Fermions at fillings 1/3, 4/9 and 2/3 of the lowest Landau level, with V₁ = 1, V₅ = 0.5 and V₇ = 0.1

Spin-polarized fermions on the infinite plane are confined to the lowest Landau level, with ν particles per flux quantum. A pair with relative angular momentum m costs Vₘ, with V₁ = 1, V₅ = 0.5 and V₇ = 0.1, and all others zero. We bound e, the least energy per particle, in this projected model.

Bounds are rounded outwards: lower ones down, and upper ones (the trial states' energies) up. Gaps and percentages come from the printed numbers.

The guiding centres Rⱼ have a structure factor s = ⟨|Σⱼ exp(ik·Rⱼ)|²⟩/N ≥ 0, averaged over angles and without the mean density's peak. Write x = k² and [f] = ∫s f exp(−x/2) dx. A particle has on average aₘ = 2ν − 2(−1)ᵐ + [Lₘ] ≥ 0 partners of relative angular momentum m, with Laguerre's Lₘ(x). The statistics make aₘ = 0 for even m. Pairs of holes can't be negative in number either, so aₘ ≥ 8 − 4/ν for odd m. With U = L₁ + 0.5L₅ + 0.1L₇ = 8/5 − (21/5)x + (71/20)x² − (17/12)x³ + (1/4)x⁴ − (13/600)x⁵ + (7/7200)x⁶ − (1/50400)x⁷, e = ½ΣVₘaₘ = 1.6ν + 1.6 + [U]/2. Since s ≥ 0, any W ≤ U has [W] ≤ [U]. A certificate is a W whose moment the constraints bound from below. Interval arithmetic proves each inequality for all x > 0.

Those are the pair constraints. For three-fermion operators O, ⟨O†O + OO†⟩ ≥ 0 gives matrix conditions on the same unknowns. T2 is for a pair with odd m and a hole with angular momentum j about it, up to some m + j. Its diagonal is aₘ/4 + [ψ] ≥ 1, where ψ = 2(i!/(i + l)!) xˡ Lᵢ⁽ˡ⁾(x)² exp(−x/2), i = min(m, j) and l = |m − j|. T1 is for three particles, up to some total angular momentum, and starts with 3a₁ + a₃ ≥ 16 − 16/(3ν).

ν = 1/3. No short certificate was found that gains much.

ν = 4/9. Use T2 for m = 1 and j = 5, with ψ = (1/60)x⁴(5 − x)² exp(−x/2). The optimum with pair constraints alone violates it, with a₁/4 + [ψ] = 0.501.
W = −1.15L₀ + 0.8525L₁ − 0.74L₂ + 0.19L₃ − 0.48L₄ − 0.2L₆ + 0.1L₇ + 1.13ψ = −1.4275 + 2.4775x − 3.95x²/2 + 2.23x³/6 + 0.02x⁴/24 − 0.9x⁵/120 + 0.5x⁶/720 − 0.1x⁷/5040 + 1.13ψ ≤ U

x | 0.5 | 1 | 1.7 | 3.1 | 4 | 5.4 | 7 | 10
U | 0.225 | −0.237 | −0.438 | −1.815 | −3.596 | −6.096 | −5.628 | 5.076
W | −0.618 | −0.377 | −0.449 | −1.830 | −3.626 | −6.110 | −6.607 | −16.40

So [W] = −7679/1800 + 0.1a₇ + 1.13(a₁/4 + [ψ] − 1) + 0.19(3a₁ + a₃ − 4), and e ≥ 104/45 − 7679/3600 = 641/3600.

ν = 2/3. Take W = U.

So [W] = −32/15 + (a₁ − 2) + 0.5(a₅ − 2) + 0.1(a₇ − 2), and e ≥ 8/3 − 16/15 = 1.6.

Upper bounds come from Hartree–Fock states. Uniform occupation gives 2νΣVₘ, and each density wave adds its direct energy less its exchange. Laughlin's 1/p state has aₘ = 0 for m < p, so its energy is at most the largest that the constraints then allow. Five crystals that converged poorly are left out.

State | ν = 1/3 | ν = 4/9 | ν = 2/3
uniform occupation | 1.067 | 1.423 | 2.134
stripes | 0.592 (period 3) | 0.984 (period 3) | 1.896 (period 3)
triangular Wigner crystal | 0.737 | 0.992 | 1.969 (of holes)
triangular crystal of 3-particle bubbles | 0.914 | 1.223 | 2.057 (of holes)
Laughlin fluid | 0.866 (1/3) | – | –
triangular crystal of 2-particle bubbles | – | 1.224 | –
domains of Laughlin's 1/3 and 2/3 | – | 1.450 | 2.033

Optimized lower bounds follow, first from the pair constraints up to a given m, and last with one group of them left out.

Constraints | ν = 1/3 | ν = 4/9 | ν = 2/3 | Time
m ≤ 7 | 0 | 0 | 1.600 | 0.01 s
m ≤ 11 | 0 | 0 | 1.600 | 0.02 s
m ≤ 15 | 0 | 0 | 1.600 | 0.03 s
m ≤ 19 | 0 | 0 | 1.600 | 0.03 s
pairs and T1 to 15 | 0 | 0.376 | 1.600 | 0.2 s
pairs and T2 to 4 | 0 | 0 | 1.600 | 0.04 s
pairs and T2 to 10 | 0.014 | 0.469 | 1.607 | 0.3 s
pairs and T1 to 15 and T2 to 16 | 0.052 | 0.548 | 1.626 | 1.2 s
m ≤ 19 without aₘ ≥ 0 | −0.716 | −0.064 | 1.599 | –
m ≤ 19 without hole pairs | – | – | 1.242 | –

With gaps relative to the best trial energy:
At ν = 1/3, 0.052 ≤ e ≤ 0.592 (91%); T1 and T2 close 8.8% of the gap that pairs leave.
At ν = 4/9, 0.548 ≤ e ≤ 0.984 (44%); T1 and T2 close 56% of the gap that pairs leave.
At ν = 2/3, 1.626 ≤ e ≤ 1.896 (14%); T1 and T2 close 8.8% of the gap that pairs leave.

The first amplitudes at the relaxations' optima are uncertified. They're left out for ν = 1/3 and ν = 4/9.

m | 1 | 3 | 5 | 7
ν = 2/3: aₘ with pair constraints | 2.00 | 3.72 | 2.00 | 2.00
with T1 and T2 | 2.00 | 3.33 | 2.03 | 2.36
in the best trial state | 2.32 | 2.92 | 2.43 | 2.57